Counting the levels of the attractive Hellmann potential

In the continuum in three dimensions, H = −½∇² + V(r) in atomic units, with V(r) = −(1 + e^(−2r))/r. For E = −0.006, −0.01 and −0.024, limit the number N(ℓ) of levels below E with angular momentum ℓ, and the total Σ(2ℓ + 1)N(ℓ).

Limits and their constants are rounded outwards to the digits shown (lower ones down, upper ones up), before being turned into whole counts; bounds on q may have an extra margin. The tables' limits and the percentages come from the printed numbers.

In t = ln r, N(ℓ) counts the levels of −d²/dt² − q below −λ², where λ = ℓ + ½ and q = r²(E − V)/0.5. At E = −0.006, q = r(2 − 0.012r + 2e^(−2r)), which peaks at r ≈ 83 and vanishes at 167. As q ≤ 83.34 ≤ 9.5², only ℓ ≤ 8 can count (Hardy). Each nodal interval needs its own share of ∫q₊^p dt, where q₊ = max(q, 0) (Bargmann for p = 1, otherwise Glaser–Martin–Grosse–Thirring):
∫q₊ dt ≈ 167.67, times 1/2, gives N ≤ 83.84/λ
∫q₊² dt ≈ 9261.5, times 3/16, gives N ≤ 1737/λ³
∫q₊⁴ dt ≈ 4.4092×10⁷, times 945/8192, gives N ≤ 5087000/λ⁷
∫√q₊ dt ≈ 29.451, times 2/π, gives N ≤ 18.75, as V is monotonic (Calogero–Cohn)
Solvable wells in t, with y ∝ r^b, give both limits. Morse's c + A(2y − y²) has ⌈(√A − √(λ² − c))/|b| − ½⌉ levels. A negative count means none. Interval arithmetic proves:
(a) Aimed at ℓ = 0, y = r/83 allows q ≥ 83(2y − y²), so N ≥ ⌈8.610 − λ⌉.
(b) Aimed at ℓ = 6, y = r/83 allows q ≤ 2.4 + 81(2y − y²), so N ≤ ⌈8.500 − √(λ² − 2.4)⌉ for λ² > 2.4.
(c) Aimed at ℓ = 0, y = r/110 allows q ≤ 0.23 + 130(2y − y²), so N ≤ ⌈10.902 − √(λ² − 0.23)⌉.
The table has the three integral limits that depend on λ, which are to be rounded down, and the lettered ones, which are to be rounded up. Then come the range that all the limits prove, Calogero and Cohn's included, and the true N from a validated node count.
ℓ | p=1 | p=2 | p=4 | (a) | (b) | (c) | proved | N
0 | 167.7 | 13900 | 652000000 | 8.11 | none | 10.77 | 9–11 | 9
1 | 55.9 | 515 | 298000 | 7.11 | none | 9.49 | 8–10 | 8
2 | 33.6 | 112 | 8340 | 6.11 | 6.54 | 8.45 | 7 | 7
3 | 23.96 | 40.6 | 791 | 5.11 | 5.37 | 7.44 | 6 | 6
4 | 18.7 | 19.1 | 137 | 4.11 | 4.28 | 6.43 | 5 | 5
5 | 15.3 | 10.5 | 33.5 | 3.11 | 3.23 | 5.43 | 4 | 4
6 | 12.9 | 6.33 | 10.4 | 2.11 | 2.19 | 4.42 | 3 | 3
7 | 11.2 | 4.12 | 3.82 | 1.11 | 1.17 | 3.42 | 2 | 2
8 | 9.87 | 2.83 | 1.59 | 0.11 | 0.15 | 2.42 | 1 | 1
The total, 285, is bracketed by 9 + 24 + 35 + 42 + 45 + 44 + 39 + 30 + 17 = 285 and 11 + 30 + 35 + 42 + 45 + 44 + 39 + 30 + 17 = 293. For ℓ ≤ 8, Bargmann alone allows 1459, and all the integrals 700. Numerically, as λ rises from ½, N drops at λ ≈ 0.79, 1.65, 2.63, 3.63, 4.63, 5.63, 6.63, 7.63 and 8.63. These have Σλ ≈ 41.85 and Σλ³ ≈ 1727, which are 50% and 99% of their Lieb–Thirring limits, 83.84 and 1737.

At E = −0.01, q = r(2 − 0.02r + 2e^(−2r)), which peaks at r ≈ 50 and vanishes at 100. As q ≤ 50.01 ≤ 7.5², only ℓ ≤ 6 can count. The integrals are about 101.00, 3335.6, 5714300 and 22.987, so N ≤ 50.51/λ, 625.5/λ³, 659200/λ⁷ and 14.64.
(a) Aimed at ℓ = 0, y = r/50 allows q ≥ 50(2y − y²), so N ≥ ⌈6.571 − λ⌉.
(b) Aimed at ℓ = 4, y = r/50 allows q ≤ 0.37 + 50(2y − y²), so N ≤ ⌈6.572 − √(λ² − 0.37)⌉ for λ² > 0.37.
(c) Aimed at ℓ = 0, y = (r/50)^(3/4) allows q ≤ 0.01 + 50(2y − y²), so N ≤ ⌈8.929 − 4√(λ² − 0.01)/3⌉.
ℓ | p=1 | p=2 | p=4 | (a) | (b) | (c) | proved | N
0 | 101.1 | 5010 | 84400000 | 6.07 | none | 8.28 | 7–9 | 7
1 | 33.7 | 186 | 38600 | 5.07 | 5.21 | 6.94 | 6 | 6
2 | 20.3 | 40.1 | 1090 | 4.07 | 4.15 | 5.60 | 5 | 5
3 | 14.5 | 14.6 | 103 | 3.07 | 3.13 | 4.27 | 4 | 4
4 | 11.3 | 6.87 | 17.7 | 2.07 | 2.12 | 2.94 | 3 | 3
5 | 9.19 | 3.76 | 4.33 | 1.07 | 1.11 | 1.60 | 2 | 2
6 | 7.78 | 2.28 | 1.35 | 0.07 | 0.11 | 0.27 | 1 | 1
The total, 140, is bracketed by 7 + 18 + 25 + 28 + 27 + 22 + 13 = 140 and 9 + 18 + 25 + 28 + 27 + 22 + 13 = 142.

At E = −0.024, q = 2r(1 − 0.024r + e^(−2r)), which peaks at r ≈ 21 and vanishes at 41.7. As q ≤ 20.84 ≤ 5.5², only ℓ ≤ 4 can count. The integrals are about 42.667, 580.91, 172260 and 15.113, so N ≤ 21.34/λ, 109.0/λ³, 19880/λ⁷ and 9.63.
(a) Aimed at ℓ = 3, y = r/21 allows q ≥ −1.21 + 22(2y − y²), so N ≥ ⌈4.190 − √(λ² + 1.21)⌉.
(b) Aimed at ℓ = 0, y = r/19 allows q ≥ 19(2y − y²), so N ≥ ⌈3.858 − λ⌉.
(c) Aimed at ℓ = 3, y = r/21 allows q ≤ 0.86 + 20(2y − y²), so N ≤ ⌈3.973 − √(λ² − 0.86)⌉ for λ² > 0.86.
(d) Aimed at ℓ = 0, y = r/26 allows q ≤ 0.22 + 31(2y − y²), so N ≤ ⌈5.068 − √(λ² − 0.22)⌉.
ℓ | p=1 | p=2 | p=4 | (a) | (b) | (c) | (d) | proved | N
0 | 42.7 | 872 | 2550000 | 2.98 | 3.35 | none | 4.90 | 4–5 | 4
1 | 14.3 | 32.3 | 1170 | 2.32 | 2.35 | 2.80 | 3.65 | 3 | 3
2 | 8.54 | 6.98 | 32.6 | 1.45 | 1.35 | 1.66 | 2.62 | 2 | 2
3 | 6.10 | 2.55 | 3.09 | 0.52 | 0.35 | 0.60 | 1.60 | 1 | 1
4 | 4.75 | 1.20 | 0.54 | −0.45 | −0.65 | −0.43 | 0.60 | 0 | 0
The total, 30, is bracketed by 4 + 9 + 10 + 7 = 30 and 5 + 9 + 10 + 7 = 31.

Where the rounded working above lands on a short decimal, the bound is taken one unit further out, to allow for the digits not shown.